Lattice gas on the Kekulé-distorted honeycomb lattice, with V₁, V₂, V₃ and V₄

The infinite Kekulé-distorted honeycomb lattice has sites (0,−2), (2,−2), (−2,0), (2,0), (−2,2), (0,2), repeated with periods (7,0) and (0,7), with metric R² = x² + xy + y². Each site has an occupation n = 0 or 1, and H = Σ V nᵢnⱼ, counting each pair once, with couplings labelled by symmetry class.

class | R² | example | pairs per site
1 | 4 | (2,0) to (0,2) | 1
2 | 9 | (2,0) to (5,0) | 1/2
3 | 12 | (−2,0) to (0,2) | 1
4 | 16 | (−2,0) to (2,0) | 1/2

Bound the least energy per site E₀ at each density θ from 0 to 1/2, for (V₁, V₂, V₃, V₄) = (12, −4, 3, 2), (5, −2, 1, 2) and (5, 2, 2, 1).

With spatial averages θ = ⟨n⟩ and P = ⟨nᵢnⱼ⟩, the energy per site is E = V₁P₁ + (1/2)V₂P₂ + V₃P₃ + (1/2)V₄P₄. An inequality that holds in every state of a small cluster can be averaged over all the cluster's symmetry images. That makes it a linear constraint on these moments in any configuration, periodic or not. Below, a, b, c, … are the values on a cluster's sites, in order, and brackets give the classes of their pairs. Coexisting domains of two structures attain the chord between their points (θ, E). Kanamori's method proves a chord to be E₀ by writing E minus the chord as a sum of nonnegative terms.

For (12, −4, 3, 2), E = 12P₁ − 2P₂ + 3P₃ + P₄. A search of periodic cells suggests these structures, with moments (θ, P₁, P₂, P₃, P₄):
I: the empty lattice; (0, 0, 0, 0, 0); E = 0
II: particles only where 2x − y ≡ 2, 5 mod 14 (12-site cell); (1/6, 0, 1/6, 0, 0); E = −1/3
III: particles only where y ≡ 0 mod 7 (6-site cell); (1/3, 0, 1/3, 0, 1/3); E = −1/3
IV: particles only where 2x + y ≡ 2, 5, 10, 11 mod 14 (12-site cell); (1/2, 0, 1/3, 1/2, 0); E = 5/6

On the pair a (2,0), b (5,0) [in class 2], L₁ = ⟨b(1−a)⟩ = θ − P₂ ≥ 0.
Chord I–II is exact, as E + 2θ = 2L₁ + 12P₁ + 3P₃ + P₄ ≥ 0.
On the regular hexagon a (0,−2), b (2,−2), c (−2,0), d (2,0), e (−2,2), f (0,2) [ab, ac, bd, ce, df, ef in class 1; ad, ae, bc, bf, cf, de in 3; af, be, cd in 4], the integer N = a+b+c+d+e+f has ⟨N⟩ = 6θ and ⟨N²⟩ = 6θ + 12P₁ + 12P₃ + 6P₄, so (N−1)(N−2) ≥ 0 gives L₂ = 1 − 6θ + 6P₁ + 6P₃ + 3P₄ ≥ 0.
Chord II–III is exact, as E + 1/3 = 2L₁ + (1/3)L₂ + 10P₁ + P₃ ≥ 0.
On (−2,0), (2,0), (0,2) [bc in 1; ac in 3; ab in 4], (b+c−a)(b+c−a−1) ≥ 0 gives L₃ = θ + P₁ − P₃ − P₄ ≥ 0.
On a (−2,0), b (2,0), c (−2,2), d (0,2) [ac, bd, cd in 1; ad, bc in 3; ab in 4], N = a+b+c+d has ⟨N⟩ = 4θ and ⟨N²⟩ = 4θ + 6P₁ + 4P₃ + 2P₄, so (N−1)(N−2) ≥ 0 gives L₄ = 1 − 4θ + 3P₁ + 2P₃ + P₄ ≥ 0.
On a (5,2), b (2,5), c (0,5), d (0,2), e (2,0), f (5,0) [bc, de, fa in 1; ab, cd, ef in 2], one of a = b, b ≠ c, c = d, d ≠ e, e = f, f ≠ a must fail. Their failure rates obey 3(2θ − 2P₂) + 3(1 − 2θ + 2P₁) ≥ 1, or L₅ = 1 + 3P₁ − 3P₂ ≥ 0.
Chord III–IV is exact, as E − (7θ − 8/3) = L₃ + 2L₄ + (2/3)L₅ + 3P₁ ≥ 0.

So at chemical potential μ the ground state has θ = 1/6 for −2 < μ < 0 and θ = 1/3 for 0 < μ < 7. A linear program at fixed θ also bounds E₀, starting from the range that the one-site moment leaves each term alone (Fréchet's inequalities). The table gives its bound at the θ of II, III and IV as larger clusters are admitted, and the worst gap there, relative to the 8/3 by which IV beats a random arrangement with the same θ, which has E = 7/2.

θ | 1/6 | 1/3 | 1/2 | gap
each term alone (Fréchet) | −1/3 | −2/3 | −1 | 69%
plus L on ≤ 3 sites | −1/3 | −2/3 | −1 | 69%
plus L on ≤ 4 sites | −1/3 | −1/3 | 1/2 | 13%
plus L on ≤ 6 sites | −1/3 | −1/3 | 5/6 | 0

For (5, −2, 1, 2), E = 5P₁ − P₂ + P₃ + P₄. The candidates are:
I: θ = 0, E = 0
II: θ = 1/6, E = −1/6
V: particles only where 2x + y ≡ 2, 5 mod 14 (12-site cell); (1/3, 0, 1/3, 1/6, 0); E = −1/6
IV: θ = 1/2, E = 1/6

Chord I–II is exact, as E + θ = L₁ + 5P₁ + P₃ + P₄ ≥ 0.
Chord II–V is exact, as E + 1/6 = L₁ + (1/6)L₂ + 4P₁ + (1/2)P₄ ≥ 0.
Chord V–IV is exact, as E − (2θ − 5/6) = (1/2)L₄ + (1/3)L₅ + (5/2)P₁ + (1/2)P₄ ≥ 0.
So θ = 1/6 for −1 < μ < 0 and θ = 1/3 for 0 < μ < 2. At θ = 1/2 the linear program's bound, with Fréchet's inequalities always kept, drops from 1/6 to 0 without L₄ and 0 without L₅. No other single L matters there.

For (5, 2, 2, 1), E = 5P₁ + P₂ + 2P₃ + (1/2)P₄. The candidates are:
I: θ = 0, E = 0
VI: particles only where 2x + y ≡ 3 mod 7 (6-site cell); (1/6, 0, 0, 0, 0); E = 0
VII: particles only where 2x − y ≡ 1, 2, 12, 13 mod 14 (12-site cell); (1/3, 0, 0, 0, 1/3); E = 1/6
VIII: particles only where x − y ≡ 2, 3 mod 7 (6-site cell); (1/2, 0, 0, 1/2, 0); E = 1

Chord I–VI is exact, as E = 5P₁ + P₂ + 2P₃ + (1/2)P₄ ≥ 0.
Chord VI–VII is exact, as E − (θ − 1/6) = (1/6)L₂ + 4P₁ + P₂ + P₃ ≥ 0.
On (2,0), (−2,2), (0,2) [ac, bc in 1; ab in 3], (a+b+c−1)(a+b+c−2) ≥ 0 gives L₆ = 1 − 3θ + 2P₁ + P₃ ≥ 0.
Chord VII–VIII is exact, as E − (5θ − 3/2) = (1/2)L₄ + L₆ + (3/2)P₁ + P₂ ≥ 0.
So θ = 1/6 for 0 < μ < 1 and θ = 1/3 for 1 < μ < 5. At θ = 1/2 the linear program's bound drops from 1 to 19/20 without L₆. No other single L matters there.

The searches whose results were kept took 0.01 s, with candidate clusters and inequalities already listed.